A correlation in the Ashkin–Teller model on the hyperoctagon lattice

The infinite hyperoctagon lattice has sites A, B, C and D in each cell (x,y,z). The bonds are A–B, A–C(1,0,0), A–D(0,0,−1), B–C, B–D, C–D(0,1,0) and their translates, where a bare letter means cell 0. Each site has an arrow at 0, 1, 2 or 3 right angles. δᵢⱼ is 1 for parallel arrows, oᵢⱼ is 1 for opposite ones, and both are otherwise 0. The Boltzmann weight has a factor (2/3)^δᵢⱼ · (4/3)^oᵢⱼ for each bond. Bound ⟨δᵢⱼ⟩ on sites A and C(1,0,0), averaged over the lattice's symmetries, in any periodic Gibbs state.

Bounds are rounded outwards (lower ones down, upper ones up), and the gaps between them come from the printed numbers.

Averaging over lattice symmetries and rotations and reflections of all the spins together keeps a state Gibbs. In a Gibbs state any finite set of free sites has Boltzmann probabilities given its boundary (the Dobrushin–Lanford–Ruelle equations), but the boundary's distribution is unknown. So any quantity's average lies between its least and greatest conditional mean, and terms that average to zero by symmetry may be added to it first. The tables give these conditional means, with one boundary state for each distinct row of means, and in each ⟨X⟩ is the wanted average.

Let site 0 = A be free, with the boundary 1 = B, 2 = C(1,0,0), 3 = D(0,0,−1). Take X = (δ₀₁ + δ₀₂ + δ₀₃)/3.
boundary | odds 0:1:2:3 | X
000 | 8:27:64:27 | 4/63
001 | 2:3:8:6 | 7/57
002 | 16:27:32:27 | 32/153
012 | 4:3:4:6 | 11/51
X is least at 000, so ⟨X⟩ ≥ 4/63. X is greatest at 012, so ⟨X⟩ ≤ 11/51.

Let sites 0 = A and 1 = B be free, with the boundary 2 = C(1,0,0), 3 = D(0,0,−1), 4 = C, 5 = D. Take X = δ₀₁ and Y = (δ₀₂ + δ₀₃ + δ₁₄ + δ₁₅)/4. By symmetry ⟨X⟩ = ⟨Y⟩.
boundary | X | Y | X + (1/3)(X − Y) | X − (1/4)(X − Y)
0000 | 0.2073 | 42/349 | 0.236 | 0.186
0001 | 3/16 | 7/48 | 0.201 | 0.177
0002 | 161/969 | 55/323 | 0.165 | 0.167
0011 | 60/361 | 2/19 | 0.187 | 0.151
0012 | 17/116 | 11/87 | 0.153 | 0.142
0013 | 54/323 | 55/323 | 0.166 | 0.168
0022 | 145/1119 | 34/373 | 478/3357 | 0.120
0101 | 10/53 | 19/106 | 0.192 | 79/424
0102 | 1/6 | 41/204 | 0.155 | 0.175
0103 | 1/6 | 1/6 | 0.167 | 0.167
0123 | 8/55 | 17/110 | 0.1424 | 0.148
0202 | 145/867 | 4/17 | 0.145 | 0.184
0213 | 48/289 | 4/17 | 0.143 | 0.183
X + (1/3)(X − Y) is least at 0022, so ⟨X⟩ ≥ 478/3357. X − (1/4)(X − Y) is greatest at 0101, so ⟨X⟩ ≤ 79/424.

Let sites 0 = A, 1 = B and 2 = C be free, with the boundary 3 = C(1,0,0), 4 = D(0,0,−1), 5 = D, 6 = A(−1,0,0), 7 = D(0,1,0). Take X = (δ₀₁ + δ₁₂)/2, Y = δ₁₅ and V = (δ₀₃ + δ₀₄ + δ₁₅ + δ₂₆ + δ₂₇)/5. By symmetry ⟨X⟩ = ⟨Y⟩ and ⟨X⟩ = ⟨V⟩.
boundary | X | Y | V | X + (X − Y) + (3/22)(X − V) | X + (1/2)(X − Y) − (1/11)(X − V)
00000 | 0.181 | 0.210 | 0.131 | 0.159 | 0.162
00001 | 0.179 | 0.199 | 0.153 | 0.163 | 0.167
00002 | 0.17717 | 3/16 | 0.17686 | 0.167 | 0.17198
00011 | 0.177 | 3/16 | 0.125 | 0.174 | 0.167
00012 | 0.175 | 0.176 | 0.146 | 0.178 | 0.1719
00013 | 0.1770 | 3/16 | 0.1769 | 0.167 | 0.1717
00022 | 0.1732 | 119/718 | 0.1193 | 0.188 | 0.1720
00100 | 0.1602 | 0.1657 | 0.1154 | 0.161 | 0.153
00101 | 0.1687 | 0.1770 | 0.1454 | 0.164 | 0.162
00102 | 1/6 | 1/6 | 0.170 | 0.166 | 0.167
00103 | 0.158 | 0.156 | 0.136 | 0.163 | 0.157
00112 | 0.1756 | 0.1781 | 0.1482 | 0.177 | 0.1719
00122 | 0.1732 | 0.1676 | 0.1197 | 0.186 | 0.171
00123 | 68/413 | 0.1564 | 0.1389 | 0.176 | 0.166
00133 | 0.1565 | 17/116 | 0.1105 | 0.173 | 0.157
00200 | 0.140935 | 0.128217 | 0.102070 | 0.15895 | 0.144
00201 | 0.148 | 0.137 | 0.129 | 0.162 | 0.152
00202 | 0.1565 | 17/116 | 0.1625 | 0.166 | 0.162
00212 | 0.1652 | 0.1566 | 0.1408 | 0.177 | 0.167
00213 | 0.1567 | 17/116 | 0.1625 | 0.166 | 0.162
01001 | 111/638 | 0.1886 | 0.1744 | 0.159 | 0.167
01002 | 0.1722 | 19/107 | 0.1988 | 0.163 | 0.1719
01003 | 113/636 | 0.1892 | 0.1762 | 0.166 | 0.1718
01012 | 1/6 | 0.166 | 0.167 | 0.167 | 0.167
01013 | 0.1721 | 19/107 | 0.1988 | 0.163 | 0.1718
01023 | 55/323 | 1/6 | 0.168 | 0.174 | 0.1719
01201 | 101/662 | 0.146 | 0.156 | 0.159 | 0.156
01202 | 0.16127 | 17/109 | 0.18953 | 0.163 | 0.166
01203 | 103/660 | 0.146 | 0.158 | 0.166 | 0.161
01213 | 0.1614 | 17/109 | 0.1895 | 0.163 | 0.167
02002 | 1/6 | 1/6 | 113/510 | 0.159 | 0.1717
X + (X − Y) + (3/22)(X − V) is least at 00200, so ⟨X⟩ ≥ 0.1589. X + (1/2)(X − Y) − (1/11)(X − V) is greatest at 00022, so ⟨X⟩ ≤ 0.1720.

Using every such identity gives a linear program for the boundary states' probabilities. Each row below adds one set of free sites, which replaces any that it contains. Gaps are relative to |⟨δᵢⱼ⟩ − 1/4|, the distance from random states, which is 0.0850 at the last row's midpoint.
region added | unknowns | ⟨δᵢⱼ⟩ ≥ | ⟨δᵢⱼ⟩ ≤ | gap | time
each single site | 4 | 0.063 | 0.216 | 180% | <0.01 s
A, B | 18 | 0.142 | 0.186 | 52% | <0.01 s
A, B, C | 76 | 0.159 | 0.172 | 15% | 0.09 s
A, B, C, D | 113 | 0.159 | 0.171 | 14% | 0.5 s

In row 3, the range is [0.140, 0.181] from one region and its own symmetries alone, the same with identities between single sites and [0.159, 0.172] with those between pairs. With the weight (2/3)^(δᵢⱼ) changed to w^(δᵢⱼ), row 3 gives [0.072, 0.102] at w = 1/3, [0.117, 0.139] at w = 1/2, [0.189, 0.197] at w = 4/5 and [0.205, 0.210] at w = 7/8.